Blume–Capel model on the close-packed bilayer, with J₁, J₁′, J₂, J₃′, h and D

The infinite close-packed bilayer consists of the integer points (x, y, z) with z = 0 or 1 and x − y ≡ z mod 3, with metric R² = x² + xy + y² + 2z². Each site has a spin S = 0 or ±1, and H = Σ J SᵢSⱼ + Σ D Sᵢ² − Σ h Sᵢ, counting each pair once, with couplings labelled by symmetry class.

class | R² | example | pairs per site
1 | 3 | (0,0,0) to (1,1,0), Δz = 0 | 3
1′ | 3 | (0,0,0) to (1,0,1), Δz = ±1 | 3/2
2 | 6 | (0,0,0) to (0,2,1) | 3/2
3′ | 9 | (0,0,0) to (2,1,1), Δz = ±1 | 3

Bound the ground-state energy per site, E₀, for (J₁, J₁′, J₂, J₃′, h, D) = (6, 3, −3, 1, 42, 12), (8, 2, 2, 3, 12, −3), (3, 1, 1, 1, 29, −1) and (8, 7, 3, 2, 1, 9).

With spatial averages M = ⟨S⟩, Q = ⟨S²⟩ and C = ⟨SᵢSⱼ⟩, the energy per site is E = 3J₁C₁ + (3/2)J₁′C₁′ + (3/2)J₂C₂ + 3J₃′C₃′ − hM + DQ. An inequality that holds in every state of a small cluster can be averaged over all the cluster's symmetry images. That makes it a linear constraint on these moments in any configuration, periodic or not. Below, a, b, c, … are the values on a cluster's sites, in order, and brackets give the classes of their pairs. Each step adds a constraint that the last optimum violates, and minimizes E again. The steps were picked from a wider search, with the final certificate known.

For (6, 3, −3, 1, 42, 12), E = −42M + 12Q + 18C₁ + (9/2)C₁′ − (9/2)C₂ + 3C₃′. Term by term, E ≥ −72 at the moments (M, Q, C₁, C₁′, C₂, C₃′) = (1, 0, −1, −1, 1, −1).
On the site a (0,0,0), the integer N = a has ⟨N⟩ = M and ⟨N²⟩ = Q, so N(N−1) ≥ 0 gives L₁ = −M + Q ≥ 0. It was −1 at the last optimum; now linear programming gives E ≥ −60 at (1, 1, −1, −1, 1, −1).
On (0,0,0), (1,1,0) [in class 1], (a+b−1)(a+b−2) ≥ 0 gives L₂ = 1 − 3M + Q + C₁ ≥ 0. It was −2; now E ≥ −32 at (1/3, 1, −1, −1, 1, −1).
On the sites of L₂, (a+b)(a+b−1) ≥ 0 gives L₃ = −M + Q + C₁ ≥ 0. It was −1/3; now E ≥ −30 at (1/2, 1, −1/2, −1, 1, −1).
On (0,0,0), (1,0,1) [in class 1′], (a+b−1)(a+b−2) ≥ 0 gives L₄ = 1 − 3M + Q + C₁′ ≥ 0. It was −1/2; now E ≥ −111/4 at (1/2, 1, −1/2, −1/2, 1, −1).
On (0,0,0), (2,1,1) [in class 3′], (a+b−1)(a+b−2) ≥ 0 gives L₅ = 1 − 3M + Q + C₃′ ≥ 0. It was −1/2; now E ≥ −105/4 at (1/2, 1, −1/2, −1/2, 1, −1/2).
On the sites of L₂, −a − b + ab ≥ −1 in all 3² states, so L₆ = 1 − 2M + C₁ ≥ 0. It was −1/2; now E ≥ −45/2 at (1/4, 3/4, −1/2, −1, 1, −1).
On the rhombus a (0,0,0), b (1,1,0), c (0,−1,1), d (1,0,1) [ab, cd in class 1; ac, ad, bd in 1′; bc in 3′], N = a+b+c+d has ⟨N⟩ = 4M and ⟨N²⟩ = 4Q + 4C₁ + 6C₁′ + 2C₃′, so (N−1)(N−2) ≥ 0 gives L₇ = 1 − 6M + 2Q + 2C₁ + 3C₁′ + C₃′ ≥ 0. It was −4; now E ≥ −18 at (1/2, 1/2, 0, 1/3, 1, 0).
On the rectangle a (2,−1,0), b (0,0,0), c (2,1,1), d (0,2,1) [ab, cd in 1; ac, bd in 2; ad, bc in 3′], N = c+d−a−b has ⟨N⟩ = 0 and ⟨N²⟩ = 4Q + 4C₁ − 4C₂ − 4C₃′, so N(N−1) ≥ 0 gives L₈ = Q + C₁ − C₂ − C₃′ ≥ 0. It was −1/2; now E ≥ −17 at (1/3, 2/3, −1/3, 1/3, 1, −2/3).
On the tetrahedron a (0,0,0), b (1,1,0), c (−1,2,0), d (0,−1,1) [ab, ac, bc in 1; ad in 1′; bd, cd in 3′], N = a+b+c+d has ⟨N⟩ = 4M and ⟨N²⟩ = 4Q + 6C₁ + 2C₁′ + 4C₃′, so (N−2)(N−3) ≥ 0 gives L₉ = 3 − 10M + 2Q + 3C₁ + C₁′ + 2C₃′ ≥ 0. It was −1; now E ≥ −27/2 at (2/3, 1, 1/3, 0, 1, 1/3).
The certificate is E + 27/2 = (5/2)L₆ + (1/3)L₇ + (13/3)L₈ + (7/2)L₉ + (1/6)(1 − C₂), in which no term is negative. From above, a search of periodic cells suggests S = −1 at (0,0,0), (0,2,1); otherwise S = +1, with periods (2,2,0), (−2,4,0) (8-site cell). Per cell SᵢSⱼ sums to 0 over 24, 0 over 12, 12 over 12 and 0 over 24 pairs, and the moments are (1/2, 1, 0, 0, 1, 0), so E₀ = −27/2.
Relative to the ordering energy (a uniformly random configuration’s energy minus this one’s), 8 + 27/2 = 43/2, the gap went 272%, 216%, 86%, 77%, 66%, 59%, 42%, 21%, 16%, 0, and dropping one constraint reopens it to 4.9% (L₆), 3.5% (L₇), 18% (L₈) or 16% (L₉). The simpler choice of S = +1 where x + y ≡ 0 mod 2; otherwise S = 0 (4-site cell) has moments (1/2, 1/2, 1/6, 1/6, 1/2, 1/6), so the certificate's nonzero terms are L₆ = 1/6 and 1 − C₂ = 1/2, and it lies (5/2)·(1/6) + (1/6)·(1/2) = 1/2 above the lower bound.

For (8, 2, 2, 3, 12, −3), E = −12M − 3Q + 24C₁ + 3C₁′ + 3C₂ + 9C₃′. With L₁ to L₉, E ≥ −39 at (0, 1, −1, 0, −1, −1).
On (0,0,0), (−1,2,0), (2,1,1) [ab in 1; ac, bc in 3′], ab + ac + bc ≥ −1 in all 3³ states, so L₁₀ = 1 + C₁ + 2C₃′ ≥ 0. It was −2; now E ≥ −31 at (0, 1, −1, −1/3, −1, 0).
On (0,0,0), (1,1,0), (−1,2,0) [all pairs in class 1], ab + ac + bc ≥ −1 in all 3³ states, so L₁₁ = 1 + 3C₁ ≥ 0. It was −2; now E ≥ −21 at (1/3, 1, −1/3, 0, −1, −1/3).
On the rectangle a (2,−1,0), b (0,0,0), c (2,1,1), d (0,2,1), add these lines, whose means follow the arrows:
  −(a + b + c + d) → −4M
  ab + cd → 2C₁
  ac + bd → 2C₂
  ad + bc → 2C₃′
Over 3⁴ states the least sum is −2, so L₁₂ = 1 − 2M + C₁ + C₂ + C₃′ ≥ 0. It was −4/3; now E ≥ −17 at (1/3, 1, −1/3, 0, 1/3, −1/3).
On the tetrahedron a (0,0,0), b (1,1,0), c (−1,2,0), d (0,−1,1), add:
  −(a + b + c + d) → −4M
  ab + ac + bc → 3C₁
  ad → C₁′
  bd + cd → 2C₃′
Over 3⁴ states the least sum is −2, so L₁₃ = 2 − 4M + 3C₁ + C₁′ + 2C₃′ ≥ 0. It was −1, but (−1/6, 1, −1/3, −1, −2/3, −1/3) still reaches −17.
On a (0,0,0), b (−1,2,0), c (1,0,1), d (2,1,1), e (0,2,1), add:
  ab + cd + ce + de → 4C₁
  ac + be → 2C₁′
  ae + bc → 2C₂
  ad + bd → 2C₃′
Over 3⁵ states the least sum is −2, so L₁₄ = 1 + 2C₁ + C₁′ + C₂ + C₃′ ≥ 0. It was −5/3; now E ≥ −46/3 at (1/9, 1, −1/3, 1/9, −1/9, −1/3).
The certificate is E + 46/3 = L₁₀ + (13/3)L₁₁ + 2L₁₂ + 2L₁₃ + L₁₄ + 3(1 − Q). Take S = −1 where y ≡ 0, 1 mod 4; otherwise S = +1 (8-site cell). Per cell SᵢSⱼ sums to −8 over 24, 4 over 12, −4 over 12 and −8 over 24 pairs, and the moments are (0, 1, −1/3, 1/3, −1/3, −1/3), so −46/3 ≤ E₀ ≤ −14. The gap, 2·(2/3) = 4/3, comes from L₁₃ = 2/3. The search did not close it.
Relative to the ordering energy, −2 + 14 = 12, the gap went 208%, 142%, 58%, 25%, 25%, 11%, and dropping one constraint widens it to 22% (L₁₀), 83% (L₁₁), 33% (L₁₂), 25% (L₁₃) or 25% (L₁₄). The simpler choice of S = −1 where x + y ≡ 0 mod 3; otherwise S = +1 (6-site cell) has moments (1/3, 1, −1/3, 1/9, 1/9, 1/9), so the certificate's nonzero terms are L₁₀ = 8/9, L₁₂ = 2/9 and L₁₄ = 2/3, and it lies 8/9 + 2·(2/9) + 2/3 = 2 above the lower bound.

For (3, 1, 1, 1, 29, −1), E = −29M − Q + 9C₁ + (3/2)C₁′ + (3/2)C₂ + 3C₃′. With L₁ to L₁₄, E ≥ −18 at (1, 1, 1, 1, −1, 1).
On (0,0,0), (0,2,1) [in class 2], −a − b + ab ≥ −1 in all 3² states, so L₁₅ = 1 − 2M + C₂ ≥ 0. It was −2; now E ≥ −161/10 at (4/5, 1, 3/5, 2/5, 3/5, 2/5).
On the sites of L₅, −a − b + ab ≥ −1 in all 3² states, so L₁₆ = 1 − 2M + C₃′ ≥ 0. It was −1/5; now E ≥ −95/6 at (2/3, 1, 1/3, 0, 1/3, 1/3).
On the sites of L₄, −a − b + ab ≥ −1 in all 3² states, so L₁₇ = 1 − 2M + C₁′ ≥ 0. It was −1/3; now E ≥ −31/2 at (1/2, 1, 0, 0, 0, 0).
On the regular octahedron a (0,0,0), b (1,1,0), c (−1,2,0), d (1,0,1), e (−1,1,1), f (0,2,1) [ab, ac, bc, de, df, ef in 1; ad, ae, bd, bf, ce, cf in 1′; af, be, cd in 2], N = a+b+c+d+e+f has ⟨N⟩ = 6M and ⟨N²⟩ = 6Q + 12C₁ + 12C₁′ + 6C₂, so (N−3)(N−4) ≥ 0 gives L₁₈ = 2 − 7M + Q + 2C₁ + 2C₁′ + C₂ ≥ 0. It was −1/2; now E ≥ −46/3 at (2/3, 1, 1/3, 1/3, 1/3, 1/3).
The certificate is E + 46/3 = (25/3)L₆ + (7/6)L₁₅ + 3L₁₆ + (5/6)L₁₇ + (1/3)L₁₈ + (4/3)(1 − Q). Take S = −1 where 3x + z ≡ 0 mod 9; otherwise S = +1 (6-site cell). Per cell SᵢSⱼ sums to 6 over 18, 3 over 9, 3 over 9 and 6 over 18 pairs, which matches the optimum, so E₀ = −46/3.
Relative to the ordering energy, −2/3 + 46/3 = 44/3, the gap went 18%, 5.2%, 3.4%, 1.1%, 0, and dropping one constraint reopens it to 16% (L₆), 8.0% (L₁₅), 4.5% (L₁₆), 1.1% (L₁₇) or 1.1% (L₁₈). For general couplings the multipliers are (2h − 3J₁ − 6J₁′ − 6J₂ − 12J₃′)/3 on L₆, (3J₂ + 2h − 12J₁ − 6J₁′ − 12J₃′)/6 on L₁₅, 3J₃′ on L₁₆, (4h − 24J₁ − 3J₁′ − 12J₂ − 24J₃′)/6 on L₁₇, (6J₁ + 3J₁′ + 3J₂ + 6J₃′ − h)/3 on L₁₈ and (6J₁ + 3J₁′ + 3J₂ + 6J₃′ − h − 3D)/3 on (1 − Q). Varying h alone, the proof holds for 111/4 ≤ h ≤ 30. Above 30 the structure is beaten by S = +1 everywhere, with moments (1, 1, 1, 1, 1, 1).

For (8, 7, 3, 2, 1, 9), E = −M + 9Q + 24C₁ + (21/2)C₁′ + (9/2)C₂ + 6C₃′. With L₁ to L₁₈, E ≥ −65/6 at (−5/12, 0, 0, −1, 1/2, −1/2).
On the sites of L₄, (a+b)(a+b+1) ≥ 0 gives L₁₉ = M + Q + C₁′ ≥ 0. It was −17/12; now E ≥ −133/15 at (−1/30, 3/10, −1/3, −4/15, 4/15, −1/3).
On the sites of L₁₁, (a+b+c)(a+b+c+1) ≥ 0 gives L₂₀ = M + Q + 2C₁ ≥ 0. It was −2/5; now E ≥ −43/6 at (−1/12, 3/4, −1/3, −2/3, 2/3, −1/3).
On the sites of L₉, a² + b² + c² + 2ab + 2ac + ad + 2bc + bd + cd ≥ 0 in all 3⁴ states, so L₂₁ = 3Q + 6C₁ + C₁′ + 2C₃′ ≥ 0. It was −13/12; now E ≥ −7 at (0, 2/3, −1/3, −2/3, 0, 1/3).
On a (0,0,0), b (1,1,0), c (−1,2,0), d (1,0,1), e (2,1,1), f (0,2,1) [ab, ac, bc, de, df, ef in 1; ad, bd, be, bf, cf in 1′; af, cd in 2; ae, ce in 3′], N = a+b+c+d+e+f has ⟨N⟩ = 6M and ⟨N²⟩ = 6Q + 12C₁ + 10C₁′ + 4C₂ + 4C₃′, so N(N−1) ≥ 0 gives L₂₂ = −3M + 3Q + 6C₁ + 5C₁′ + 2C₂ + 2C₃′ ≥ 0. It was −8/3; now E ≥ −93/28 at (−3/7, 1, −2/7, −4/7, 1/2, −5/14).
On the sites of L₂₂, N = a+b+c+d+e+f has ⟨N⟩ = 6M and ⟨N²⟩ = 6Q + 12C₁ + 10C₁′ + 4C₂ + 4C₃′, so N(N+1) ≥ 0 gives L₂₃ = 3M + 3Q + 6C₁ + 5C₁′ + 2C₂ + 2C₃′ ≥ 0. It was −18/7; now E ≥ −7/3 at (0, 2/3, −1/3, 2/9, −4/9, −1/9).
On the octahedron a (2,−1,0), b (0,0,0), c (1,1,0), d (1,0,1), e (2,1,1), f (0,2,1), add:
  2(a² + b² + e² + f²) + c² + d² → 10Q
  4(ab + ef) + 3(ac + bc + de + df) → 20C₁
  3(ad + bd + ce + cf) + 2cd → 14C₁′
  4(ae + bf) → 8C₂
  4(af + be) → 8C₃′
Over 3⁶ states the least sum is 0, so L₂₄ = 5Q + 10C₁ + 7C₁′ + 4C₂ + 4C₃′ ≥ 0. It was −2/3; now E ≥ −2 at (0, 2/3, −1/3, 0, 0, 0).
The certificate is E + 2 = 2L₁₁ + (1/2)L₂₀ + (3/4)L₂₁ + (7/8)L₂₂ + (3/8)L₂₃ + (1/2)L₂₄. Take S = −1 where x + y ≡ 0 mod 3; S = +1 for 2; otherwise S = 0 (6-site cell). Per cell SᵢSⱼ sums to −6 over 18, 0 over 9, 0 over 9 and 0 over 18 pairs, which matches the optimum, so E₀ = −2.
Relative to the ordering energy, 6 + 2 = 8, the gap went 110%, 86%, 65%, 63%, 17%, 4.2%, 0, and dropping one constraint reopens it to 13% (L₁₁), 1.3% (L₂₀), 6.3% (L₂₁), 8.1% (L₂₂), 6.6% (L₂₃) or 4.2% (L₂₄). As C₁′ = −(1/3)L₂₀ + (5/18)L₂₂ + (7/18)L₂₃ − (1/3)L₂₄, any configuration within ε of E₀ has −(2/3)ε ≤ C₁′ ≤ (28/27)ε.

The searches whose results were kept took 0.7 s.